A particle in a decomino

A · · · ·
B C D · E
F G H I J

A to J are unit squares. Bound the lowest eigenvalue λ of the continuum −∇² in the lettered region, with ψ = 0 on its walls. Where is the coarse lower bound's slack?

Bounds are rounded outwards (lower ones down, upper ones up). Gaps come from the printed bounds.

Enlarging the region lowers λ, so the enclosing 5×3 box gives λ ≥ π²(1/25 + 1/9) ≥ 1.491. Rounding it into a disc of the same area 10 also lowers it (Faber–Krahn), so λ ≥ 2.4048²π/10 ≥ 1.816. Along a wall-to-wall chord of length ℓ, the kinetic energy is at least π²/ℓ² per unit probability. Summed over the axis-parallel chords through a point, 1/ℓ² is 1/25 + 1/9 = 34/225 in F; 1/9 + 1/9 = 2/9 in B; 1/25 + 1/4 = 29/100 in G, H and J; 1/9 + 1/4 = 13/36 in C and D; 1/25 + 1 = 26/25 in I; 1/9 + 1 = 10/9 in A; and no less in E. So λ ≥ 34π²/225 ≥ 1.491.

The inscribed 3×2 rectangle BCDFGH gives λ ≤ 13π²/36 ≤ 3.565. A better trial state mixes the normalized ground states of three rectangles, each extended by zero: u₁ on BCDFGH (3×2, level 3.565), u₂ on FGHIJ (5×1, level 10.27) and u₃ on ABF (1×3, level 10.97). Where they overlap, (∫uᵢuⱼ, ∫∇uᵢ·∇uⱼ) is (0.439, 1.26) for u₁u₂; (0.290, 0.637) for u₁u₃; (0.0624, 0.0931) for u₂u₃. These are rounded to the safe side, and ψ = 50u₁ + 2u₂ + 3u₃ has ∫ψ² ≥ 2688.5488 and ∫|∇ψ|² ≤ 9496.5272, so λ ≤ 3.533.

Hersch's method gives each shared edge its own number p, and adds p∫ψ² over that edge to the energy on one side and −p∫ψ² on the other, which changes nothing in total. Each square then separates into intervals with these Robin coefficients at their ends (∞ at walls), and λ is at least the lowest square's level. The table gives each interval's two coefficients and its ground state, with rounded constants and coordinates measured within the square, and adds up the exact levels, each rounded down.

square | x ends: ground state | y ends: ground state | level ≥
A | (∞, ∞): sin(πx) | (−2.58, ∞): sinh(2.55(1−y)) | 9.869 − 6.496 = 3.373
B | (∞, −0.29): sin(1.36x) | (0.11, 2.58): sin(1.22(1−y) + 0.44) | 1.851 + 1.486 = 3.337
C | (0.29, 0.48): cos(0.846x − 0.33) | (0.08, ∞): sin(1.62(1−y)) | 0.716 + 2.624 = 3.340
D | (−0.48, ∞): sin(1.19(1−x)) | (−0.25, ∞): sin(1.39(1−y)) | 1.407 + 1.941 = 3.348
E | (∞, ∞): sin(πx) | (−2.58, ∞): sinh(2.55(1−y)) | 9.869 − 6.496 = 3.373
F | (∞, −0.6): sin(1.05x) | (∞, −0.11): sin(1.50y) | 1.108 + 2.242 = 3.350
G | (0.6, 0.53): cos(1.02x − 0.53) | (∞, −0.08): sin(1.52y) | 1.030 + 2.304 = 3.334
H | (−0.53, 2.54): sin(0.627(1−x) + 0.24) | (∞, 0.25): sin(1.72y) | 0.393 + 2.942 = 3.335
I | (−2.54, 1.69): cosh(2.55(1−x) + 0.80) | (∞, ∞): sin(πy) | −6.484 + 9.869 = 3.385
J | (−1.69, ∞): sinh(1.54(1−x)) | (∞, 2.58): sin(2.39y) | −2.378 + 5.729 = 3.351

Hence λ ≥ 3.334, set by G. Subdividing tightens this. Each row below uses the optimal p on its grid for the lower bound, and Rayleigh–Ritz with piecewise biquadratic functions for the upper one. Graded parts grow as 1:3:5:… from both ends.

parts per side | numbers p | functions | lower | upper | gap/upper | time
1 | 11 | 23 | 3.340 | 3.465 | 3.6% | 6 ms
2 equal | 62 | 125 | 3.373 | 3.434 | 1.8% | 10 ms
4 equal | 284 | 569 | 3.399 | 3.427 | 0.82% | 30 ms
8 equal | 1208 | 2417 | 3.412 | 3.425 | 0.38% | 0.1 s
8 graded | 1208 | 2417 | 3.4179 | 3.4238 | 0.17% | 0.1 s
16 graded | 4976 | 9953 | 3.4218 | 3.4236 | 0.053% | 0.6 s

The certificate's 3.334 closes 94% of the gap between Faber–Krahn's 1.816 and the upper bound 3.4236.

With undivided squares, the best p makes all 10 levels equal, and their Lagrange multipliers act as probabilities. On the best trial state the 10 inequalities have a total slack of 3.4236 − 3.340 ≈ 0.084. The shares, uncertified, are:

square | multiplier | trial probability | slack
C | 29.1% | 29.4% | 7.0%
G | 27.3% | 28.5% | 0.8%
B | 12.5% | 11.4% | 48.6%
H | 11.8% | 11.1% | 29.4%
D | 9.6% | 9.8% | 4.3%
F | 8.6% | 9.3% | 0.1%
A | 0.6% | 0.3% | 5.9%
I | 0.5% | 0.2% | 3.9%
the other two together | <0.1% | <0.1% | <0.1%